30 bosons on Haldane's sphere at 2l = 8 with Gaussian repulsion

N = 30 bosons share the 9 orbitals of one Landau level on a sphere, a finite shell with l = 4. That is the value 2l = (1/3) N − 2 of the Read–Rezayi ν = 3 state. With n_m the number of pairs of angular momentum 2l − m (m even), and Haldane's pseudopotentials V_m as coefficients,
H = 0.86 n₀ + 0.663 n₂ + 0.543 n₄ + 0.477 n₆ + 0.451 n₈.
These are the rounded values for exp(−r²/18) in the n = 0 Landau level, with r the chord in magnetic lengths ℓ and radius √4. There is no neutralizing background. Bound the ground-state energy E.

Bounds are rounded outwards (lower ones down, upper ones up), and the certificate's constant down. Gaps come from the printed numbers.

The 5 numbers n_m ≥ 0 sum to 435. Spread evenly over the pair states they give 299.299, the mean energy of all 4.9×10⁷ states. The occupations 8 0 0 0 14 0 0 0 8 of the L_z orbitals give E ≤ 286.790. An unrestricted condensate (0.2 s) gives E ≤ 288.207. The best vector in 684,572 occupation states (110 s) gives E ≤ 284.446. Gaps to the best upper bound are given as shares of the 14.853 gained below that mean.

Minimizing ⟨H⟩ over mean n_m, under conditions that every state obeys, bounds E from below. The rank-k density multipole has the square G_k = 30 + 2 Σ R_k(m) n_m ≥ 0, where the 6j symbol in R_k(m) = 9(−1)^m{4 4 8−m; 4 4 k} makes it a polynomial in x = (8 − m)(9 − m)/40 − 1: R₁ = x, R₂ = (120 x² + 3 x − 40)/77.
With G₁ alone, the minimum 280.386 has n₂ ≈ 368.18 and n₄ = 735/11, where R₁ ≈ 0.050, −0.500 and G₁ = 0. Dually, with rounded multipliers, every V_m ≥ 0.6520 + 0.2182 R₁, and Σ R_k n_m ≥ −15, so E ≥ 435·0.6520 − 15·0.2182 ≥ 280.347.
With G₁ and G₂ alone, the minimum 284.352 has n₀ = 665/9, n₂ = 820/3 and n₈ = 790/9, where R₂ ≈ 0.509, −0.514, 1.000 and G₁ = G₂ = 0. Dually, again with rounded multipliers, every V_m ≥ 0.6624 + 0.2331 R₁ + 0.0217 R₂, so E ≥ 435·0.6624 − 15·0.2548 ≥ 284.322.
With G₁, …, G₃ alone, the minimum 284.383 has n₀ ≈ 92.88, n₂ ≈ 196.36, n₄ ≈ 93.25 and n₈ = 52.5, where R₃ ≈ 0.255, −0.155, 0.474, −1.000 and G₁ = G₂ = G₃ = 0.
Each row gives the bound, and the multipole that its minimum violates most, both from unrounded n_m.
conditions | E ≥ | gap | worst multipole | time
G_k, k ≤ 1 | 280.386 | 27% | G₂ = −368 | <1 ms
G_k, k ≤ 2 | 284.352 | 0.63% | G₃ = −192 | <1 ms
G_k, k ≤ 3 | 284.383 | 0.42% | all ≥ 0 | <1 ms
Onsager's choice, subtracting the potential's own multipole expansion, gives 284.165 (gap 1.9%).

A rounded certificate for the full linear program subtracts
0.11646 G₁ + 0.01085 G₂ + 0.00016 G₃
from H, leaving the constant −3.824100 and pair energies ≥ 0.662535. So E ≥ 435·0.662535 − 3.824100 ≥ 284.378. The unrounded certificate, which isn't printed, proves the stronger 284.383.

In all, 284.383 ≤ E ≤ 284.446, with the lower bound from the unrounded certificate.

The mean n_m at each optimum, and the structure factor from all the unrounded n_m (uncertified):
m | x | spread evenly | linear program | best trial
0 | 0.80 | 164.33 | 92.88 | 96.89
2 | 0.05 | 125.67 | 196.36 | 187.87
4 | −0.50 | 87.00 | 93.25 | 79.99
6 | −0.85 | 48.33 | 0 | 55.62
8 | −1.00 | 9.67 | 52.50 | 14.63
G_k/30 for k = 1, …, 8, linear program: 0, 0, 0, 8.37, 1.38, 9.52, 0.63, 5.18.
Best trial: 0.00, 0.16, 1.46, 5.32, 5.54, 4.66, 3.73, 4.46.

Adding ⟨H⟩ ≤ 284.446 and extremizing each quantity proves that every ground state has 90.31 ≤ ⟨n₀⟩ ≤ 118.72, 93.62 ≤ ⟨n₂⟩ ≤ 215.52, ⟨G₅⟩ ≤ 279.48 and G₁ ≤ 0.541. As L(L + 1) = 20 G₁, its angular momentum is L ≤ 2, out of a possible 120.